Bottom of the lowest band, from local energies, in a centred rectangular lattice with plane group cm

A particle in the infinite continuum has H = −∇² + V, where

V = 1.5 C₁ + 0.5 C₂
C₁ = cos x cos y
C₂ = sin 2y

The coordinates are the phases bᵢ·r of the conventional cell's reciprocal basis, so ∇² = ∂x² + 2∂y², with energies in units of ħ²b₁²/2m. Reciprocal vectors G = (h, j) have integer entries with h + j even, and |G|² = h² + 2j². Bound the least energy E₀, which is measured from V's mean.

Bounds are rounded outwards (lower ones down, upper ones up). Percentages come from the printed numbers.

Term by term V ≥ −(1.5×1 + 0.5×1) = −2, and subdividing the cell proves V ≥ v = −1.75. To improve on E₀ ≥ −1.75, write H = (∇ + ∇S)†·(∇ + ∇S) + ε, with S real and periodic. Here ε = V + ∇²S − |∇S|² is the local energy of exp(−S). The first term is nonnegative and annihilates exp(−S), so min ε ≤ E₀ ≤ max ε (Barta).

Build S from C₁ and C₂. Each symmetrized wave C below has −∇²C = tC, so its coefficient in ∇Cᵢ·∇Cⱼ is that in CᵢCⱼ times (tᵢ + tⱼ − t)/2.

wave | t | size at most
C₁ | 3 | 1
C₂ | 8 | 1
C₃ = cos x sin y | 3 | 1
C₄ = cos 2x | 4 | 1
C₅ = cos 2y | 8 | 1
C₆ = cos 2x cos 2y | 12 | 1
C₇ = cos x sin 3y | 19 | 1
C₈ = cos 4y | 32 | 1

C₁² = 1/4 + (1/4) C₄ + (1/4) C₅ + (1/4) C₆, so |∇C₁|² = 3/4 + (1/4) C₄ − (1/4) C₅ − (3/4) C₆
C₁C₂ = (1/2) C₃ + (1/2) C₇, so ∇C₁·∇C₂ = 2 C₃ − 2 C₇
C₂² = 1/2 − (1/2) C₈, so |∇C₂|² = 4 + 4 C₈

For S = s₁C₁ + s₂C₂, ε has mean −0.75 s₁² − 4 s₂², and its terms include C₁ times 1.5 − 3 s₁ and C₂ times 0.5 − 8 s₂.

The coefficients 0.5 and 0.0625 would make ∇²S cancel V. Tuned for a term-by-term estimate, S = 0.5 C₁ + 0.062 C₂ gives
ε = −0.202876 + 0.004 C₂ − 0.124 C₃ − 0.0625 C₄ + 0.0625 C₅ + 0.1875 C₆ + 0.124 C₇ − 0.015376 C₈.
The waves add up to at most 0.5799 in size, so E₀ ≥ −0.783.

Tuned for the true minimum, S = 0.35 C₁ + 0.062 C₂ gives
ε = −0.107251 + 0.45 C₁ + 0.004 C₂ − 0.0868 C₃ − 0.030625 C₄ + 0.030625 C₅ + 0.091875 C₆ + 0.0868 C₇ − 0.015376 C₈.
At (0, π), ε ≈ −0.481, and subdivision proves −0.517 ≤ ε ≤ 0.44 everywhere.

Since min ε is concave in S, it can be maximized numerically, and then proved by subdivision. The listed waves join S in order of their terms' sizes in the last ε above. The shortfall is measured from the upper end of −0.2002 ≤ E₀ ≤ −0.2001, which Ritz's method and a Schur complement give in 463 fully symmetric functions (the ground state is positive, so it has that symmetry).

waves in S | rounded coefficients of C₁, C₂ | E₀ ≥ | relative shortfall | time
C₁ and C₂ | 0.35, 0.062 | −0.517 | 158% | 20 ms
+ C₃, C₆ | 0.45, 0.046 | −0.335 | 67% | 34 ms
+ C₄, C₅, C₇, C₈ | 0.47, 0.059 | −0.249 | 24% | 41 ms
+ 8 more from the previous row's ε | 0.47, 0.059 | −0.228 | 14% | 75 ms
+ 16 more from the previous row's ε | 0.47, 0.059 | −0.219 | 9.4% | 0.3 s

The dual of the first row minimizes the energy over densities subject only to the uncertainty relation ⟨−∇²⟩ ≥ (9/4) ⟨C₁⟩²/⟨3/4 + (1/4) C₄ − (1/4) C₅ − (3/4) C₆⟩ and those for other mixtures of C₁ and C₂. These means are uncertified:

mean of | relaxed density | ground state
C₁ | −0.45 | −0.24
C₂ | −0.31 | −0.07
−∇² | 0.31 | 0.19

Second-order perturbation theory gives −1.5²×(1/4)/3 − 0.5²×(1/2)/8 ≈ −0.20313, which is provably too low, by about 1.5% of |E₀|.